Ground-state phase diagram of the hard-core lattice gas on the square-octagon lattice

The infinite square-octagon lattice consists of the integer points (x, y) with exactly one coordinate divisible by 3, with metric R² = x² + y². Each site has an occupation n = 0 or 1, and H = Σ V nᵢnⱼ − Σ μ nᵢ, counting each pair once, with couplings labelled by symmetry class. No two particles may form a pair of class 1 or 2.

class | R² | example | pairs per site
1 | 1 | (1,0) to (2,0) | 1/2
2 | 2 | (1,0) to (0,1) | 1
3 | 4 | (−1,0) to (1,0) | 1/2
5 | 8 | (2,0) to (0,2) | 1

Bound the ground-state energy per site, E₀, for all real V₃, V₅ and μ.

With spatial averages θ = ⟨n⟩ and P = ⟨nᵢnⱼ⟩, the energy per site is E = −μθ + (1/2)V₃P₃ + V₅P₅. An inequality that holds in every state of a small cluster can be averaged over all the cluster's symmetry images. That makes it a linear constraint on these moments in any configuration, periodic or not. Below, a, b, c, … are the values on a cluster's sites, in order, and brackets give the classes of their pairs.

On the pair a (−1,0), b (1,0) [in class 3], L₁ = ⟨a(1−b)⟩ = θ − P₃ ≥ 0.
On (2,0), (0,2) [in class 5], L₂ = ⟨b(1−a)⟩ = θ − P₅ ≥ 0.
On the 4-site cluster a (2,0), b (0,2), c (0,1), d (1,0) [bc, cd, da excluded; ab in class 5], one of a = b, b ≠ c, c ≠ d, d ≠ a must fail. Their failure rates obey (2θ − 2P₅) + 3(1 − 2θ) ≥ 1, or L₃ = 1 − 2θ − P₅ ≥ 0.
On (1,0), (2,0), (0,2) [ab excluded; ac in a further class 4, with R² = 5; bc in 5], the integer N = a+b−c has ⟨N⟩ = θ and ⟨N²⟩ = 3θ − 2P₅ − 2P₄, so N(N−1) ≥ 0 gives θ − P₅ − P₄ ≥ 0. On (2,0), (0,1), (2,3) [ab in 4; bc in 5; ac in a further class 6′, with R² = 9], (a+b−c)(a+b−c−1) ≥ 0 gives θ − P₅ + P₄ − P₆′ ≥ 0. On a (1,0), b (2,0), c (0,1), d (3,1) [ab, ac, bd excluded; ad, bc in 4; cd in 6′], N = a+b+c+d has ⟨N⟩ = 4θ and ⟨N²⟩ = 4θ + 4P₄ + 2P₆′, so (N−1)(N−2) ≥ 0 gives 1 − 4θ + 2P₄ + P₆′ ≥ 0. Adding these three with weights 3, 1 and 1 cancels P₄ and P₆′ and leaves L₄ = 1 − 4P₅ ≥ 0.
On the square a (0,−1), b (−1,0), c (1,0), d (0,1) [ab, ac, bd, cd excluded; ad, bc in 3], N = a+b+c+d has ⟨N⟩ = 4θ and ⟨N²⟩ = 4θ + 4P₃, so (N−1)(N−2) ≥ 0 gives L₅ = 1 − 4θ + 2P₃ ≥ 0.
On a (0,−1), b (−1,0), c (1,0), d (2,0), e (0,1), f (0,2), add these lines, whose means follow the arrows:
  d + f − (a + b + c + e) → −2θ
  ae + bc → 2P₃
  −3df → −3P₅
  ad + bf − (cf + de) → 0, in class 4
Over 20 allowed states the least sum is −1, so L₆ = 1 − 2θ + 2P₃ − 3P₅ ≥ 0.

These, with the obvious P₃ ≥ 0 and P₅ ≥ 0, enclose a polytope with 9 vertices. As E is linear, its least value at a vertex bounds E₀ from below.

vertex | k with Lₖ = 0 | θ | P₃ | P₅ | E
I | 5 | 1/4 | 0 | 0 | −μ/4
II | 1, 2 | 0 | 0 | 0 | 0
III | 1, 3, 5 | 1/2 | 1/2 | 0 | (V₃ − 2μ)/4
IV | 3, 4, 5, 6 | 3/8 | 1/4 | 1/4 | (V₃ + 2V₅ − 3μ)/8
V | 5, 6 | 1/4 | 0 | 1/6 | (2V₅ − 3μ)/12
VI | 1, 3, 4 | 3/8 | 3/8 | 1/4 | (3V₃ + 4V₅ − 6μ)/16
VII | 1, 2, 4 | 1/4 | 1/4 | 1/4 | (V₃ + 2V₅ − 2μ)/8
VIII | 2, 4, 6 | 1/4 | 1/8 | 1/4 | (V₃ + 4V₅ − 4μ)/16
IX | 2, 6 | 1/5 | 0 | 1/5 | (V₅ − μ)/5

Periodic structures realize these:
I: particles only where y ≡ 2 mod 3 (4-site cell).
II: the empty lattice.
III: particles only where 3x + y ≡ 0, 1, 5 mod 6 (8-site cell).
IV: particles only where 2x + 3y ≡ 0, 4 mod 6 (8-site cell).
V: particles only at (0,1), (1,3), (0,5), with periods (3,0), (0,9) (12-site cell).
VI: particles only at (0,−1), (3,−1), (0,1), (3,1), (−1,3), (1,3), with periods (6,0), (0,6) (16-site cell).
VII: particles only at (0,−1), (0,1), (2,3), (4,3), with periods (6,0), (0,6) (16-site cell).
VIII: particles only where 2x + 3y ≡ 0, 2, 10 mod 12 (16-site cell).
IX: particles only at (4,0), (0,1), (2,3), (0,5), with periods (6,−3), (3,6) (20-site cell).

As all 9 are realized, the bound is always exact. A realized vertex is a ground state wherever no adjacent vertex (in brackets) is lower, for example:
III: μ ≥ V₃ (I), 2μ ≥ V₃ (II), 2V₅ + μ ≥ V₃ (IV), 4V₅ + 2μ ≥ V₃ (VI).
IV: V₃ ≥ 2V₅ + μ (III), 3μ ≥ 3V₃ + 2V₅ (V), V₃ ≥ 0 (VI), 2μ ≥ V₃ (VIII).
V: V₅ ≤ 0 (I), 3V₃ + 2V₅ ≥ 3μ (IV), 2V₅ + 3μ ≥ 0 (IX).
VI: V₃ ≥ 4V₅ + 2μ (III), V₃ ≤ 0 (IV), 2μ ≥ V₃ (VII).
VII: 2μ ≥ V₃ + 2V₅ (II), V₃ ≥ 2μ (VI), V₃ ≤ 0 (VIII).
VIII: V₃ ≥ 2μ (IV), V₃ ≥ 0 (VII), 4μ ≥ 5V₃ + 4V₅ (IX).
IX: μ ≥ V₅ (II), 2V₅ + 3μ ≤ 0 (V), 5V₃ + 4V₅ ≥ 4μ (VIII).

The last table starts from the box in which each moment has its own range, and admits the Lₖ by cluster size. It counts the region's vertices and those that a structure realizes. The searches whose results were kept took 0.1 s, with candidate clusters and inequalities already listed.

inequalities | vertices | realized | relative volume
none | 8 | 1 | 82.9
up to 2 sites | 5 | 1 | 27.6
up to 4 sites | 7 | 6 | 1.03
up to 6 sites | 9 | 9 | 1.00